Consistent marginals for the spin-½ XXZ bond-alternating chain

Each cell n ∈ ℤ has spins aₙ and bₙ of length ½ (ħ = 1), and

H = Σₙ [aˣₙbˣₙ + aʸₙbʸₙ + 3 aᶻₙbᶻₙ + 1.5 (bˣₙaˣₙ₊₁ + bʸₙaʸₙ₊₁) + 4.5 bᶻₙaᶻₙ₊₁].

Bound the ground-state energy per cell, e, by requiring a cluster's density matrix to look translation invariant.

Gaps and percentages come from the printed, rounded numbers, unless stated otherwise.

On the consecutive sites a₁, b₁, a₂, b₂, a₃ (written a₁…a₃), sharing each term equally among its copies gives

K = (1/2) (aˣ₁bˣ₁ + aʸ₁bʸ₁ + aˣ₂bˣ₂ + aʸ₂bʸ₂) + (3/2) (aᶻ₁bᶻ₁ + aᶻ₂bᶻ₂) + (3/4) (bˣ₁aˣ₂ + bʸ₁aʸ₂ + bˣ₂aˣ₃ + bʸ₂aʸ₃) + (9/4) (bᶻ₁aᶻ₂ + bᶻ₂aᶻ₃),

whose translates add up to H. The sectors of K begin at −2.2143 for total Sᶻ = ±½ (10 states), −0.484 for ±3/2 (5) and 1.875 for ±5/2 (1). So e ≥ −2.2143 (bounds are verified and rounded outwards). Averaged over translations, the true state has the same reduced density matrix (marginal) on a₁b₁a₂ and a₂b₂a₃, and minimizing ⟨K⟩ under that condition raises the bound to −2.1738. To see what matters, each row below requires one more operator to have the same mean on all its copies in the cluster. Each was picked for its gain and simplicity, from up to 13 tried at that step.

operator | copies' means in the previous optimal density matrix | e ≥ | part of the full gain so far | lost if only this row is dropped (from unrounded values)
aᶻₙbᶻₙ | −0.205, −0.152 | −2.1926 | 54% | 15%
bᶻₙaᶻₙ₊₁ | −0.230, −0.245 | −2.1792 | 87% | 29%
bˣₙaˣₙ₊₁ + bʸₙaʸₙ₊₁ | −0.302, −0.341 | −2.1742 | 99% | 12%

The multipliers of these conditions add terms that cancel between translates. Rounded, they give the certificate

K′ = 0.5 (aˣ₁bˣ₁ + aʸ₁bʸ₁) + 0.5 (aˣ₂bˣ₂ + aʸ₂bʸ₂) + aᶻ₁bᶻ₁ + 2 aᶻ₂bᶻ₂ + bˣ₁aˣ₂ + bʸ₁aʸ₂ + 0.5 (bˣ₂aˣ₃ + bʸ₂aʸ₃) + 4 bᶻ₁aᶻ₂ + 0.5 bᶻ₂aᶻ₃.

The sectors of K′ begin at −2.1743 for total Sᶻ = ±½, −1.462 for ±3/2 and 1.875 for ±5/2. So e ≥ −2.1743. The last row's −2.1742 uses the multipliers before rounding, and the full −2.1738 uses all the conditions, in separate certificates.

On a₁…a₄, equal shares give −2.1895, and equal marginals on a₁…a₃ and a₂…a₄ give −2.1481.

operator | copies' means in the previous optimal density matrix | e ≥ | part of the full gain so far | lost if only this row is dropped (from unrounded values)
aᶻₙbᶻₙ | −0.211, −0.172, −0.143 | −2.1700 | 47% | 24%
bˣₙaˣₙ₊₁ + bʸₙaʸₙ₊₁ | −0.310, −0.279, −0.347 | −2.1597 | 72% | 23%
bᶻₙaᶻₙ₊₁ | −0.231, −0.241, −0.246 | −2.1520 | 91% | 15%
aˣₙbˣₙ + aʸₙbʸₙ | −0.114, −0.066, −0.113 | −2.1481 | 100% | 9%

Rounded, the multipliers of these conditions give

K″ = 0.25 (aˣ₁bˣ₁ + aʸ₁bʸ₁) + 0.5 (aˣ₂bˣ₂ + aʸ₂bʸ₂) + 0.25 (aˣ₃bˣ₃ + aʸ₃bʸ₃) + 0.5 aᶻ₁bᶻ₁ + 1.5 aᶻ₂bᶻ₂ + aᶻ₃bᶻ₃ + 0.5 (bˣ₁aˣ₂ + bʸ₁aʸ₂) + 0.75 (bˣ₂aˣ₃ + bʸ₂aʸ₃) + 0.25 (bˣ₃aˣ₄ + bʸ₃aʸ₄) + 2.25 bᶻ₁aᶻ₂ + 2.25 bᶻ₂aᶻ₃.

The sectors of K″ begin at −2.14943 for total Sᶻ = ±½, −1.936 for ±3/2, −0.404 for ±5/2 and 1.875 for ±7/2. So e ≥ −2.1495. The last row's −2.1481 uses the multipliers before rounding, in a separate certificate.

Matrix-product states of bond dimension χ give e ≤ −2.107 (χ = 2) and −2.121 (χ = 4 to 32). The best product state found has −1.875, so the correlation energy is about 0.246. The table's three lower bounds impose no condition, equal means for the terms of H, and equal marginals. The gap from the third to −2.121 is given relative to the correlation energy.

best cluster tried of each length | states | no condition | terms of H | marginals | gap | time
a₁b₁a₂ | 8 | −2.267 | −2.267 | −2.267 | 59% | 0.02 s
a₁…b₂ | 16 | −2.267 | −2.267 | −2.267 | 59% | 0.05 s
a₁…a₃ | 32 | −2.2143 | −2.1738 | −2.1738 | 21% | 0.07 s
a₁…b₃ | 64 | −2.200 | −2.1738 | −2.1738 | 21% | 0.09 s
a₁…a₄ | 128 | −2.1895 | −2.1481 | −2.1481 | 11% | 0.1 s
a₁…b₄ | 256 | −2.177 | −2.1481 | −2.1481 | 11% | 0.3 s
a₁…a₅ | 512 | −2.176 | −2.138 | −2.138 | 6.9% | 2 s

Hence −2.138 ≤ e ≤ −2.121. The lower bound comes from the marginals on a₁…a₅, by a separate certificate that is not printed. On a₁…a₅, operators outside H add nothing to the digits of −2.138.

uncertified mean | optimum on 5 spins | on 9 | trial state
aˣₙbˣₙ + aʸₙbʸₙ | −0.105 | −0.087 | −0.086
aᶻₙbᶻₙ | −0.174 | −0.170 | −0.174
bˣₙaˣₙ₊₁ + bʸₙaʸₙ₊₁ | −0.314 | −0.304 | −0.284
bᶻₙaᶻₙ₊₁ | −0.239 | −0.241 | −0.241

The optimum has entropy 1.00 bits on a₁…a₃ but 1.26 on a₁b₁a₂, a drop that no translation-invariant state can have. On a₁…a₅ the drop is 0.32 bits.

With coefficient g on O = bᶻₙaᶻₙ₊₁, equal marginals within a₁…b₄ and freshly optimized trial states with χ ≤ 16 give:

g | e ≥ | e ≤ | product state | gap | ⟨O⟩ at the optimum | in the trial state
1.125 | −1.422 | −1.397 | −1.031 | 6.8% | −0.142 | −0.112
2.25 | −1.629 | −1.597 | −1.313 | 11% | −0.212 | −0.217
4.5 | −2.1481 | −2.121 | −1.875 | 11% | −0.241 | −0.241
6.75 | −2.697 | −2.670 | −2.438 | 12% | −0.246 | −0.246
9 | −3.252 | −3.226 | −3.000 | 12% | −0.248 | −0.248